Do 5pσ and 5dπ cross in NeF¹⁸⁺?

An electron in ℝ³ has H = −½Δ − 10/r_A − 9/r_B in atomic units, with A and B fixed R apart. In ξ = (r_A+r_B)/R and η = (r_B−r_A)/R, the level 5pσ has axial angular momentum m = 0, 3 nodes in ξ and one node in η, and 5dπ has m = 1, 2 nodes in ξ and one node in η (the names are those of the united atom). Are their energies E(R) ever equal?

Bounds are rounded outwards (lower ones down, upper ones up). The column "apart by at least" and the percentage come from the printed bounds.

5pσ starts from charge 19's 5p as −361/50 − (4332/125)R². 4sσ and 5pσ never cross, so at large R they end at −25/8 (n = 4 on A) and −81/32 (n = 4 on B), 5pσ with parabolic numbers n₁ = 3, n₂ = 0. There it is about −81/32 − 10/R + 20/R².
5dπ starts from charge 19's 5d as −361/50 − 2.475R². 4pπ and 5dπ never cross, so at large R they end at −25/8 (n = 4 on A) and −81/32 (n = 4 on B), 5dπ with parabolic numbers n₁ = 2, n₂ = 0. There it is about −81/32 − 10/R + 40/(3R²).
These series put 5pσ lower at small R and 5dπ lower at large R.

With E = −2p²/R², 2r_Ar_B(H−E) is the sum of X = −∂(ξ²−1)∂ + m²/(ξ²−1) + p²(ξ²−1) − 19Rξ on ξ > 1 and Y = −∂(1−η²)∂ + m²/(1−η²) + p²(1−η²) − Rη on |η| < 1. 5pσ pairs X's fourth eigenvalue α with Y's second β, and 5dπ the third with the second. As α + β grows with p and vanishes at the level, a level is above a trial energy exactly when its α + β > 0 there. On Laguerre and Legendre series, X and Y are diagonal plus a sum of squares. Dropping the squares beyond a cut gives exact floors under α and β, and zeroing the coefficients beyond it gives ceilings.
At R = 0.4 and p = 0.77, 5pσ has α ≤ −2.38 and β ≤ 2.26, so α + β ≤ −0.12; 5dπ has α ≥ −6.13 and β ≥ 6.33, so α + β ≥ 0.2. So 5pσ < −2(0.77/0.4)² < 5dπ.
At R = 0.6 and p = 1.13, 5pσ has α ≥ −2.49 and β ≥ 2.55, so α + β ≥ 0.06; 5dπ has α ≤ −6.9 and β ≤ 6.8, so α + β ≤ −0.1. So 5dπ < −2(1.13/0.6)² < 5pσ.
Hence they cross between 0.4 and 0.6. At 0.6, cuts at N Laguerre and L Legendre terms give:
N | L | 5dπ | 5pσ | apart by at least | time
5 | 3 | [−7.47, −7.15] | [−8.18, −7.06] | overlap | 5 ms
6 | 3 | [−7.47, −7.15] | [−7.25, −7.06] | overlap | 6 ms
6 | 5 | [−7.1617, −7.1615] | [−7.0689, −7.0675] | 0.0926 | 5 ms

Bisecting [0.4, 0.6], with cuts that enclose each level to 1/30 of their difference before rounding:
R | 5pσ | 5dπ | lower | N, L (each the larger of the two levels')
0.5 | [−7.273, −7.272] | [−7.250, −7.248] | 5pσ | 7, 4
0.55 | [−7.170, −7.168] | [−7.209, −7.207] | 5dπ | 7, 4
0.52 | [−7.2306, −7.2305] | [−7.2334, −7.2333] | 5dπ | 7, 6
0.51 | [−7.252, −7.251] | [−7.242, −7.241] | 5pσ | 7, 5
0.515 | [−7.2411, −7.2409] | [−7.2374, −7.2372] | 5pσ | 7, 5
0.518 | [−7.23471, −7.23470] | [−7.23493, −7.23492] | 5dπ | 7, 6
0.516 | [−7.2389, −7.2388] | [−7.2366, −7.2364] | 5pσ | 7, 6
0.517 | [−7.2368, −7.2367] | [−7.2358, −7.2357] | 5pσ | 7, 6
A crossing lies in [0.517, 0.518], a range of 0.19%. The product RE falls as R grows, by the virial theorem, so the energy there is between 0.518×(−7.2348)/0.517 ≥ −7.249 and 0.517×(−7.2367)/0.518 ≤ −7.222, using long cuts for 5pσ's floor at 0.518 and its ceiling at 0.517.

There, uncertified, 5pσ has kinetic energy 6.16, ⟨ξ⟩ = 3.29 and ⟨η⟩ = −0.14 in its eigenfunctions of X and Y, and 5dπ has 6.82, 3.31 and −0.02, so the slopes differ by 0.66/0.517 ≈ 1.3.

Since RE falls, on a stretch [x, y] the difference 5pσ − 5dπ is at least (y × 5pσ's floor at y − x × 5dπ's ceiling at x)/y:
on [1.126, 1.2], (1.126×6.54 − 1.2×6.07)/1.2 ≥ 0.0667;
on [1.062, 1.126], (1.062×6.62 − 1.126×6.18)/1.126 ≥ 0.0637;
on [1.006, 1.062], (1.006×6.69 − 1.062×6.27)/1.062 ≥ 0.0672;
on [0.956, 1.006], (0.956×6.75 − 1.006×6.36)/1.006 ≥ 0.0545;
on [0.912, 0.956], (0.912×6.8 − 0.956×6.43)/0.956 ≥ 0.0570;
on [0.873, 0.912], (0.873×6.85 − 0.912×6.51)/0.912 ≥ 0.0470;
on [0.839, 0.873], (0.839×6.89 − 0.873×6.57)/0.873 ≥ 0.0516;
on [0.6, 0.6002], (0.6×7.161 − 0.6002×7.068)/0.6002 ≥ 0.0906.
With 15 more such stretches, not shown, that excludes a crossing from 0.6 to 1.2.